A two-dimensional donor with Rashba coupling, in an in-plane Zeeman field

In effective atomic units, H = ½p² + 0.25(σ_xp_y − σ_yp_x) − 0.1σ_x − 1/r, with Pauli matrices σ. Enclose E, the second level with even parity under x → −x combined with σ_x, in the 2D continuum.

Bounds, including intermediate ones, are rounded outwards (lower ones down, upper ones up), and each ε up to which W ≥ 0 is proved is rounded down. Gaps and percentages come from the printed numbers.

Without the attraction, H₀ has the lowest band ½p² − √((0.25p_y − 0.1)² + (0.25p_x)²). At its minimum the spin lies along the field, and the energy is E₀ = −0.25²/2 − 0.1 = −0.13125. Below, a label (m, spin) stands for its normalized projection on the mirror sector, so that m = 0 with ↑ has the spinor (|↑⟩ + |↓⟩)/√2.

Giving 0.36p² to the attraction puts its second level in this sector, n = 3/2, at −(2/9)/0.72. Then the band of H₀ − 0.36p² starts at −0.25²/0.56 − 0.1 ≥ −0.2117. Together, E ≥ −0.5204.

To prove E ≥ ε, show that H − ε has at most one negative eigenvalue. For a share t of the kinetic energy, write H − ε = [t(p² + λ²)/2 − 1/r] + W. The bracket is diagonal in the Sturmians, which are Coulomb functions with the common exponent λ and ⟨1/r⟩ = 1. Its entries are tλn − 1, with n = radial nodes + |m| + ½, so only the first few are negative. If W ≥ 0, then W ≥ WP(PWP)⁻¹PW for any projector P (Aronszajn), and with P on a few Sturmians that leaves a finite matrix.

Now P takes all Sturmians with n ≤ N. The upper bound is Rayleigh–Ritz's in the same shells, with its own λ, and both are checked in interval arithmetic.
N | functions | λ | t | lower | upper | gap/binding | seconds, given λ
3/2 | 4 | 0.85 | 0.62 | −0.407 | −0.322 | 0.35 | 0.009
5/2 | 9 | 0.85 | 0.566 | −0.3767 | −0.3713 | 0.022 | 0.01
9/2 | 25 | 0.85 | 0.56 | −0.3751196 | −0.375097 | 9.3e-5 | 0.01
13/2 | 49 | 0.85 | 0.56 | −0.375113920 | −0.375113860 | 2.5e-7 | 0.01
The binding energy obeys 0.243863860 ≤ E₀ − E ≤ 0.243863920, and relative gaps use its lower end. The earlier lower bound falls short of the best upper one by 60% (shared kinetic energy).

Keeping only the lowest angular momenta, at N = 9/2 and the same λ, with t searched afresh:
max abs(m) | its weight in ψ at N = 13/2 (uncertified) | lower | upper
0 | 0.0789 | −0.54 | −0.322
1 | 0.7580 | −0.401 | −0.3676
2 | 0.1596 | −0.37577 | −0.37412
3 | 0.0035 | −0.375125 | −0.375087

At N = 9/2 and λ = 0.85, a small t leaves more Sturmians with tλn < 1, and a large t makes W ≥ 0 fail sooner:
t | 1/(tλ) | W ≥ 0 is proved up to ε = | lower
0.06 | 19.6 | −0.1550 | none found
0.1 | 11.8 | −0.1709 | none found
0.3 | 3.92 | −0.2531 | −0.375204
0.56 | 2.10 | −0.3734 | −0.3751196
0.78 | 1.51 | −0.5239 | −0.524

The best Ritz function's moments (uncertified) are ⟨1/r⟩ ≈ 0.466, ⟨r⟩ ≈ 3.00, ⟨σ_xp_y − σ_yp_x⟩ ≈ −0.442 and ⟨σ_x⟩ ≈ 0.867.

Other levels, bounded the same way:
sector | level | lower | upper | level − E ≥ | ≤
odd mirror parity | 1 | −1.96421 | −1.96420 | −1.58910 | −1.58908
even mirror parity | 1 | −2.15976 | −2.15975 | −1.78465 | −1.78463

Varying the Zeeman field:
Zeeman field | E₀ | binding at least | at most
0 | −0.03125 | 0.28523 | 0.28525
0.05 | −0.08125 | 0.25441 | 0.25443
0.1 | −0.13125 | 0.24386 | 0.24387
0.2 | −0.23125 | 0.23616 | 0.23617
0.4 | −0.43125 | 0.23098 | 0.23099